Certified correlations of the spin-½ Heisenberg cross-coupled ladder

Each cell n ∈ ℤ has spins aₙ and bₙ of length ½ (ħ = 1), and

H = Σₙ [aₙ·aₙ₊₁ + bₙ·bₙ₊₁ + aₙ·bₙ + 2 (aₙ·bₙ₊₁ + bₙ·aₙ₊₁)].

Bound the mean of O = bₙ·aₙ₊₂, averaged over n, in every ground state, and then other correlations.

Bounds, including those on probabilities, are rounded outwards (lower ones down, upper ones up). Widths and probabilities come from the printed bounds.

The spectrum of O runs from −0.75 to 0.25. A matrix-product state of bond dimension χ = 48 has energy at most U = −1.9369 per cell. A ground state of H is a trial state for H + tΣₙO, so if that operator's energy is at least L(t), then t⟨O⟩ ≥ L(t) − U.

For t = 0.5, that operator is the sum of the translates of

K = 0.35 a₁·a₂ + 0.65 a₂·a₃ + 0.65 b₁·b₂ + 0.35 b₂·b₃ + 0.15 a₁·b₁ + 0.7 a₂·b₂ + 0.15 a₃·b₃ + a₁·b₂ + a₂·b₃ + b₁·a₂ + b₂·a₃ + 0.5 b₁·a₃.

The sectors of K begin at −2.029 for total spin 0, −2.0475 for 1, −0.433 for 2 and 1.875 for 3. So ⟨O⟩ ≥ (−2.048 + 1.9369)/0.5 ≥ −0.223.

Averaged over translations, any state's density matrix on the consecutive sites a₁, b₁, a₂, b₂, a₃, b₃, a₄, b₄, a₅, b₅ (written a₁…b₅) has equal marginals on its first and last eight spins. Minimizing the energy over all such matrices, at round values of t picked with hindsight from the optimization below, gives:

t | L(t) | ⟨O⟩
−10 | −4.324 | ≤ 0.239
−5 | −3.113 | ≤ 0.236
−2 | −2.417 | ≤ 0.241
0.5 | −1.921 | ≥ 0.031
1 | −1.927 | ≥ 0.009
2 | −2.209 | ≥ −0.137

With t optimized for each side, and shown rounded, the interval closes as follows. Each row rests on separate certificates, which are not printed. At infinite t, H drops out, which leaves a bound on O alone, such as an end of its spectrum. Widths are fractions of the operator's spectral range.

best cluster tried of each length, by L(0) | L(0) | best t (lower, upper) | ⟨O⟩ | width | time
a₁…a₃ | −2.312 | 0.757, −∞ | −0.275 to 0.25 | 53% | 0.04 s
a₁…b₃ | −2.117 | 0.60, −∞ | −0.181 to 0.25 | 43% | 0.06 s
a₁…a₄ | −2.116 | 1.136, −∞ | −0.059 to 0.25 | 31% | 0.07 s
a₁…b₄ | −2.116 | 1.158, −∞ | −0.059 to 0.25 | 31% | 0.1 s
a₁…a₅ | −2.009 | 0.774, −4.6 | 0.054 to 0.243 | 19% | 0.2 s
a₁…b₅ | −2.002 | 0.765, −4.0 | 0.056 to 0.235 | 18% | 0.8 s

Without any U, a₁…b₅ allows −0.75 to 0.25; with U = −1.24999 (χ = 1), −0.461 to 0.25; with U = −1.639 (χ = 2), −0.277 to 0.25; with U = −1.885 (χ = 4), −0.008 to 0.244; with U = −1.922 (χ = 8), 0.037 to 0.239.

The same method bounds other means. The last two columns, from the density matrix that gives L(0) and from the trial state, are uncertified.

operator | spectral range | proved on a₁…b₅ | width | at L(0) | trial state
aₙ·aₙ₊₁ | 1 | −0.343 to −0.071 | 27% | −0.232 | −0.242
aₙ·bₙ | 1 | 0.053 to 0.249 | 20% | 0.197 | 0.207
aₙ·bₙ₊₁ | 1 | −0.590 to −0.265 | 33% | −0.434 | −0.415
bₙ·aₙ₊₂ | 1 | 0.056 to 0.235 | 18% | 0.180 | 0.166
aₙ·aₙ₊₂ | 1 | 0.150 to 0.244 | 9.4% | 0.212 | 0.187
bₙ·aₙ₊₃ | 1 | −0.324 to −0.079 | 25% | −0.217 | −0.147
aₙ·aₙ₊₃ | 1 | −0.332 to −0.024 | 31% | −0.181 | −0.138
bₙ·aₙ₊₄ | 1 | −0.048 to 0.246 | 29% | 0.180 | 0.105
aₙ·aₙ₊₄ | 1 | 0.00006 to 0.244 | 24% | 0.212 | 0.107

These averages over n have consequences. The term aₙ·bₙ has a positive mean energy, at least 0.053. The spins aₙ and bₙ₊₁ are entangled for at least some n, as −0.265 < −0.25, the limit for separable states, and form a singlet with mean probability 51.5 to 84.0%. The sign of ⟨bₙ·aₙ₊₄⟩ stays open.